Forces and potentials from energy bounds for ¹A′ and ³A′ in He₂H³⁺ (isosceles triangle with apex angle 150°, R = 1.25 bohr)

Two electrons move in the continuum around fixed nuclei: He(1) and H are each a distance R from He(2), at an angle of 150°, where R = 1.25. In atomic units Ĥ = h₁ + h₂ + 1/r₁₂, with h = −∇²/2 − 2/r_He(1) − 2/r_He(2) − 1/r_H. Energies omit the nuclear repulsion, 2/1.25 + 4/1.25 + 2/2.415 ≈ 5.628. The point group is Cs, with He(1) at (0.97, 0, 0), He(2) at (−0.27, −0.16, 0) and H at (−1.42, 0.32, 0). In each of the sectors ¹A′ (totally symmetric) and ³A′, the levels are E₀ ≤ E₁ ≤ …, with each multiplet counted once. What does an enclosure of E₀ prove about the exact state?

Bounds are rounded outwards (lower ones and ρ down, upper ones up), and the factor 2λ + 2c − s is rounded up. Relative widths come from the printed numbers.

Certified lower bounds on the levels of h include −4.596 (1a′), −3.427 (2a′), −2.263 (3a′) and −2.007 (4a′). Their sums bound the levels of Ĥ, as the repulsion is positive. Bazley's projection, 1/r₁₂ ≥ (Q r₁₂ Q)⁻¹ with Q spanned by the pairs of 37 orbitals, restores part of it:

sector | some low configurations without repulsion | Bazley's E₀ ≥ | Bazley's E₁ ≥
¹A′ | (1a′)² −9.192, 1a′ 2a′ −8.023, 1a′ 3a′ −6.859 | −8.166 | −6.951
³A′ | 1a′ 2a′ −8.023, 1a′ 3a′ −6.859, 1a′ 4a′ −6.603 | −7.351 | −6.274

A normalized ψ of K correlated Gaussians has λ = ⟨Ĥ⟩ and r = (Ĥ − λ)ψ. Even with half its kinetic energy, h is certified to stay above −6.8. So with T the electrons' kinetic energy and any s > 0, Ĥ + c ≥ (T + s)/2 for c = 13.6 + s/2. Given ρ ≤ E₁ and μ ≥ ⟨r|(Ĥ + c)⁻¹|r⟩, the weighted Temple inequality bounds λ − E₀ by ε = μ(ρ + c)/(ρ − λ). Where Bazley's bound on E₀ is closer, ε is the distance to that. The part χ of ψ orthogonal to the exact state lies above ρ and has ⟨χ|Ĥ − E₀|χ⟩ ≤ ε, so ‖χ‖² ≤ b = ε/(ρ − λ) and ⟨χ|T|χ⟩ ≤ τ = 2ε + (2λ + 2c − s)b. By hydrogen's inequality ⟨χ|1/r|χ⟩ ≤ ‖χ‖‖∇χ‖, its 1/r₁₂ is at most √(bτ), and its Σ1/r over both electrons twice that. For an operator A ≥ 0, √⟨A⟩ obeys the triangle inequality, so the exact mean lies between the two values (√⟨ψ|A|ψ⟩ ± √⟨χ|A|χ⟩)², once the larger is divided by 1 − b. Each step is rounded outwards, with μ covering the rounding of λ, and each ± has one more unit in its last digit for the rounding of the root before it.

¹A′ has ρ = −6.951, s = 2 and c = 14.6. Some smaller bases give:

K | λ | μ | ε | b | τ | √(T in ψ) ± √τ | exact T
32 | −8.1064 | 0.00494 | 0.0328 | 0.0284 | 0.378 | 1.946 ± 0.616 | [1.7, 6.8]
64 | −8.10815 | 0.000691 | 0.00457 | 0.00395 | 0.0526 | 1.946 ± 0.231 | [2.9, 4.8]
128 | −8.108375 | 6.90×10⁻⁵ | 0.000457 | 0.000395 | 0.00526 | 1.9464 ± 0.0727 | [3.51, 4.08]

At K = 256 (49 s), λ = −8.1083968 and μ = 7.81×10⁻⁶. Rounding up, ε = 0.0000517, b = 0.0000517/1.1573968 = 4.47×10⁻⁵, τ = 2·0.0000517 + 10.99·4.47×10⁻⁵ = 0.000595 and √(bτ) = 0.000164.

A | mean in ψ | its root ± √(bound in χ) | exact mean | relative width
T | 3.78861 | 1.9464 ± 0.0245 | [3.69, 3.89] | 5.3%
1/r₁₂ | 0.97389 | 0.9869 ± 0.0130 | [0.948, 1.000] | 5.3%
Σ1/r_He(1) | 2.60627 | 1.6144 ± 0.0183 | [2.54, 2.67] | 5.0%
Σ1/r_He(2) | 3.16813 | 1.7799 ± 0.0183 | [3.10, 3.24] | 4.4%
Σ1/r_H | 1.32209 | 1.1498 ± 0.0183 | [1.280, 1.365] | 6.4%

³A′ has ρ = −6.274, s = 2 and c = 14.6. Some smaller bases give:

K | λ | μ | ε | b | τ | √(T in ψ) ± √τ | exact T
32 | −7.3284 | 0.00438 | 0.0226 | 0.0215 | 0.316 | 2.167 ± 0.564 | [2.5, 7.7]
64 | −7.33005 | 0.000621 | 0.00490 | 0.00464 | 0.0680 | 2.167 ± 0.262 | [3.6, 6.0]
128 | −7.330261 | 6.20×10⁻⁵ | 0.000489 | 0.000463 | 0.00679 | 2.1672 ± 0.0826 | [4.34, 5.07]

At K = 256 (44 s), λ = −7.3302810 and μ = 7.78×10⁻⁶. Rounding up, ε = 0.0000614, b = 0.0000614/1.0562810 = 5.82×10⁻⁵, τ = 2·0.0000614 + 12.54·5.82×10⁻⁵ = 0.000853 and √(bτ) = 0.000223.

A | mean in ψ | its root ± √(bound in χ) | exact mean | relative width
T | 4.69688 | 2.1672 ± 0.0294 | [4.57, 4.83] | 5.5%
1/r₁₂ | 0.66156 | 0.8134 ± 0.0151 | [0.637, 0.687] | 7.6%
Σ1/r_He(1) | 2.81489 | 1.6778 ± 0.0213 | [2.74, 2.89] | 5.3%
Σ1/r_He(2) | 2.83215 | 1.6829 ± 0.0213 | [2.76, 2.91] | 5.3%
Σ1/r_H | 1.39464 | 1.1809 ± 0.0213 | [1.34, 1.45] | 7.9%

The total energy E is E₀ ∈ [λ − ε, λ] plus the centres' own [5.6282, 5.6283]. The virial theorem gives the force on a uniform stretch, −R dE/dR = E + ⟨T⟩:

state | E | E + ⟨T⟩ | dE/dR | the frame tends to
¹A′ | [−2.4803, −2.4800] | [1.2097, 1.4100] | [−1.13, −0.96] | expand
³A′ | [−1.7022, −1.7019] | [2.8678, 3.1281] | [−2.51, −2.29] | expand

The exact means are ordered (with overlapping ones in braces) as follows.
T: ¹A′ < ³A′
1/r₁₂: ³A′ < ¹A′
Σ1/r_He(1): ¹A′ < ³A′
Σ1/r_He(2): ³A′ < ¹A′
Σ1/r_H: {¹A′, ³A′}